Weighted clusters for the transverse-field Ising ferromagnet on the square-hexagon-dodecagon lattice, J = (−1, −0.2, −0.8), h = 1.5

Spins 1/2 with Pauli matrices X, Y, Z sit on the infinite square-hexagon-dodecagon lattice (4.6.12). Its 2D cell has twelve sites (A1 to A12), and A10(−1,1) is A10 shifted by (−1,1) cells. Each cell's 18 bonds form three symmetry classes:
class 1, J₁ = −1: A1–A4, A2–A3, A5–A6, A7–A9, A8–A11, A10–A12 (making dimers)
class 2, J₂ = −0.2: A1–A2, A3–A4, A5–A11, A6–A8, A7–A10, A9–A12 (making dimers)
class 3, J₃ = −0.8: A1–A5, A2–A10(−1,1), A3–A8(0,1), A4–A9, A6–A7, A11–A12(−1,0) (making dimers)
H = Σ J ZᵢZⱼ − h Σ Xᵢ counts each bond once, with h = 1.5. Bound the ground-state energy per site, e.

Bounds are rounded outwards (lower ones down, upper ones up), and a tiny safety margin can shift even round values. Gaps and percentages come from the printed numbers.

Let z₁, z₂, z₃ be the means of ⟨ZZ⟩ over each class and x that of ⟨X⟩ over the sites. Then e = −0.5 z₁ − 0.1 z₂ − 0.4 z₃ − 1.5 x. A site's X term anticommutes with its half of its bonds, of norm 1. Their squares add, so e ≥ −√(1.5² + 1²) ≥ −1.8028.

Any state bounds e from above. These repeat a unit along the given cell vectors, perhaps with commuting or disjoint gates on top, so that interval arithmetic can evaluate them on the infinite lattice.
optimized unit | repeated by | e ≤
twelve unentangled spins | (1,0) (0,1) | −1.5625 + 10⁻⁶
twelve spins with 18 commuting gates exp(−iθSᶻSᶻ), one a bond, in local axes | (1,0) (0,1) | −1.6289
two 12-site clusters | (1,0) (1,−2) | −1.6438
two 12-site clusters joined by four 4-site gates | (1,0) (1,−2) | −1.6465

For Anderson's cluster bound, spread one cell's total couplings, −6 for z₁, −1.2 for z₂, −4.8 for z₃ and −18 for x, over the matching terms in a cluster, to make an operator W. Averaged over its symmetry copies, ⟨W⟩ = 12e in the ground state, so e ≥ λ/12 for its lowest eigenvalue λ. The weights can be tuned, and other terms added with weights that cancel over equivalent places, since neither changes that average. These are five of 37 clusters tried with tuned weights, each the best trade-off of bound and simplicity in its size range, except III, picked as a weaker contrast:
I, A1 with its three neighbours and two further sites: A1, A4, A5, A2, A9, A6
II, a class-1 bond with its four neighbours and two further sites: A1, A4, A2, A3, A5, A9, A6, A7
III, a square with its four neighbours: A1, A2, A3, A4, A5, A9, A8(0,1), A10(−1,1)
IV, a class-1 bond with two of its four neighbours and six further sites: A1, A4, A5, A9, A6, A7, A11, A12, A8, A10
V, a hexagon with its six neighbours: A1, A4, A9, A7, A6, A5, A2, A3, A8, A10, A11, A12

The table has certified lower bounds on e, with the number of free weights in brackets. The gap is from a row's best bound to the best trial state's energy, relative to that energy's magnitude, 1.6465.
cluster | sites | bonds by class | equal weights | tuned weights | added pair terms | added three-site terms | gap | seconds
I | 6 | 2+1+2 | −1.7209 | −1.6635 (7) | −1.6621 (23) | −1.6621 (69) | 0.95% | 0.4
II | 8 | 4+2+3 | −1.6729 | −1.6545 (6) | −1.6540 (21) | −1.6540 (74) | 0.46% | 1
III | 8 | 2+2+4 | −1.7304 | −1.6611 (1) | none free | none free | 0.89% | 0.2
IV | 10 | 5+4+3 | −1.6891 | −1.6518 (8) | −1.6507 (40) | not run | 0.26% | 3
V | 12 | 6+6+3 | −1.7069 | −1.6503 (2) | −1.6501 (4) | not run | 0.22% | 3
On V, tuned weights close 94% of the gap from −1.7069 and added pair terms 0.33%.

Number the sites of II from 1 to 8. Each row's terms share its weight evenly.
for | terms | equal weight | mean in a ground state of that W | tuned weight
z₁ | 1–2 | −1.5 | 0.412 | −3.77
z₁ | 3–4 | −1.5 | 0.342 | 0.08
z₁ | 5–7, 6–8 | −3 | 0.393 | −2.31
z₂ | 1–3, 2–4 | −1.2 | 0.211 | −1.2
z₃ | 1–5, 2–6 | −3.2 | 0.413 | −4.24
z₃ | 7–8 | −1.6 | 0.406 | −0.56
x | 1, 2 | −4.5 | 0.831 | −11.07
x | 3, 4 | −4.5 | 0.923 | 0
x | 5, 6 | −4.5 | 0.848 | −4.73
x | 7, 8 | −4.5 | 0.851 | −2.2
Equal weights let x be 0.831 on site 1 but 0.923 on the equivalent site 3. Tuning gives these two terms the weights −5.5 and 0, and both means become 0.870 in a mixture of the tuned W's lowest states. With these rounded weights, interval Cholesky factorization proves W ≥ −19.8558, so e ≥ −1.6547. The table's −1.6545 comes from a separate certificate, with the weights tuned to seven decimals.

The best lower bound is the table's entry for V with added pair terms, whose certificate isn't printed. So −1.6501 ≤ e ≤ −1.6465, which is 0.0840 to 0.0876 below the unentangled state's −1.5625. Quantum Monte Carlo on 768 sites at temperature 1/10 gives an uncertified −1.6472 ± 0.0004.
uncertified mean | optimum of cluster V | best trial state | difference × coefficient in e
z₁ | 0.3731 | 0.3588 | 0.0072
z₂ | 0.1604 | 0.0909 | 0.0070
z₃ | 0.3268 | 0.3055 | 0.0085
x | 0.8778 | 0.8906 | −0.0192
The last column adds up to 0.0035, which differs from cluster V's gap of 0.0036 owing to rounding.

Retuning cluster IV, without added terms, at other values of h gives these bounds, beside its uncertified means:
h | e ≥ | z₁ | z₂ | z₃ | x
0 | −1.0001 | 1.00 | 1.00 | 1.00 | 0.00
0.5 | −1.0634 | 0.94 | 0.93 | 0.93 | 0.26
1 | −1.2694 | 0.69 | 0.62 | 0.67 | 0.60
2 | −2.1089 | 0.26 | 0.09 | 0.22 | 0.94
2.5 | −2.5858 | 0.20 | 0.06 | 0.17 | 0.96
3.5 | −3.5607 | 0.14 | 0.03 | 0.12 | 0.98
Used as a trial state at another h, the original ground state has energy e + (−x)(h − 1.5), which can't be below that row's bound. Since e ≤ −1.6465, h = 2 gives x ≤ (−2.1089 + 1.6465)/(−0.5) ≤ 0.925 and h = 1 gives x ≥ (−1.2694 + 1.6465)/0.5 ≥ 0.754.